How much do the electrons of Ag²³⁺ repel?

Ag²³⁺ (chromium-like silver) has 24 electrons and a fixed nucleus, with H = Σᵢ(−½∇ᵢ² − 47/rᵢ) + W (continuum, nonrelativistic, atomic units), where W sums 1/rᵢⱼ over 276 pairs. Bound ⟨W⟩ and ⟨Σ1/rᵢ⟩ in an exact ground state, of energy E.

Bounds are rounded outwards (lower ones down, upper ones up). The gap and percentages come from the printed numbers.

The Hartree–Fock determinant [Ar] 3d⁶ ⁵D gives E ≤ −4907. So for any number t, a lower bound L on H + tW gives, in the ground state, t⟨W⟩ ≥ L − E ≥ L + 4907. Smearing the 24 electrons to Gaussians of width s lowers their repulsion, and their difference from a screening charge (charges q shaped like exp(−r²/a²)) has a positive Coulomb energy. Dropping that square gives Onsager's inequality W ≥ Σᵢu(rᵢ) − D, with u(r) = maxₛ[Σq erf(r/√(a² + s²))/r − 1/(√(2π)s)] and D = ΣΣqq′/√(π(a² + a′²)). That leaves independent electrons, whose lowest levels we add up. At t = 0, (q, a) = (1.9, 0.034), (6.9, 0.1), (15.1, 0.3) gives D ≤ 1154.57 (the unrounded sum of self-energies near 42.4, 190, 303 and cross terms near 140, 107, 372). At a few radii, with one term for each Gaussian and the smeared electron's self-energy last, adding the terms as rounded:

r | best s | u(r) | screened charge 47 − ru
0.02 | 0.023 | 48 + 75 + 57 − 17 = 163 | 43.7
0.05 | 0.032 | 33.1 + 68.9 + 56.0 − 12.5 = 145.5 | 39.7
0.1 | 0.048 | 18.7 + 55.0 + 54.1 − 8.3 = 119.5 | 35.1
0.2 | 0.082 | 9.5 + 33.5 + 48.1 − 4.9 = 86.2 | 29.8
0.5 | 0.19 | 3.80 + 13.79 + 28.80 − 2.10 = 44.29 | 24.9
1 | 0.45 | 1.90 + 6.89 + 14.97 − 0.89 = 22.87 | 24.1

Lower bounds on the filled levels of −½∇² − 47/r + u are 1s² −949.03, 2s² −166.77, 2p⁶ −158.63, 3s² −53.65, 3p⁶ −50.34, 3d⁶ −44.32, so E ≥ −3858.64 − 1154.57 ≥ −5014. That gap, 107 or 2.2% of the upper bound's size, gets divided by t, so t can't be small, while a large t distorts the atom.

The ground state's kinetic energy is |E| (virial theorem), so rescaling it gives the sharper 2|E| − t⟨W⟩ ≤ 2√(|E||L|). As |E| − √(|E||L|) grows with |E| here, 4907 may stand for |E|. The table shows both versions.

t | L | ⟨W⟩, plain | ⟨W⟩, rescaled
−1 | −6137 | ≤ 1230 | ≤ 1162
−0.95 | −6075 | ≤ 1230 | ≤ 1164
−0.7 | −5776 | ≤ 1242 | ≤ 1191
−0.5 | −5547 | ≤ 1280 | ≤ 1241
−0.2 | −5220 | ≤ 1565 | ≤ 1541
0.2 | −4817 | ≥ 450 | ≥ 452
0.5 | −4541 | ≥ 732 | ≥ 746
0.7 | −4370 | ≥ 767 | ≥ 789
1 | −4138 | ≥ 769 | ≥ 801
1.5 | −3833 | ≥ 716 | ≥ 760
2 | −3599 | ≥ 654 | ≥ 704

At t = −1, the repulsion is gone, and L = −47²(2/2 + 8/8 + 14/18). Hence ⟨W⟩ ≤ 2(4907 − √(4907 × 6137))/(−1) ≤ 1162.

At t = 1, with u and D multiplied by 2, (q, a) = (2.4, 0.038), (7.7, 0.13), (12.8, 0.49) gives 2D ≤ 1639.37 (the unrounded sum of self-energies near 121, 364, 267 and cross terms near 308, 141, 439) and, per electron, the lower bounds 1s² −847.96, 2s² −99.21, 2p⁶ −86.43, 3s² −12.11, 3p⁶ −8.25, 3d⁶ −1.85, so H + tW ≥ −2497.74 − 1639.37 ≥ −4138. Hence ⟨W⟩ ≥ 2(4907 − √(4907 × 4138))/1 ≥ 801.

So 801 ≤ ⟨W⟩ ≤ 1162, around the determinant's 1092. The width is 33% of that value and 3.4 times the energy gap, and rescaling removed 22% of the plain interval. The virial theorem also gives 47⟨Σ1/rᵢ⟩ = ⟨W⟩ + 2|E|, so ⟨Σ1/rᵢ⟩ is between (801 + 9814)/47 ≥ 225.8 and (1162 + 10028)/47 ≤ 238.1. The determinant has 2 × 46.48 + 2 × 10.64 + 6 × 10.61 + 2 × 3.99 + 6 × 3.90 + 6 × 3.79 ≈ 232.0, subshell by subshell. The ratio of repulsion to nuclear attraction, ⟨W⟩/(⟨W⟩ + 2|E|), lies between 0.073 and 0.106.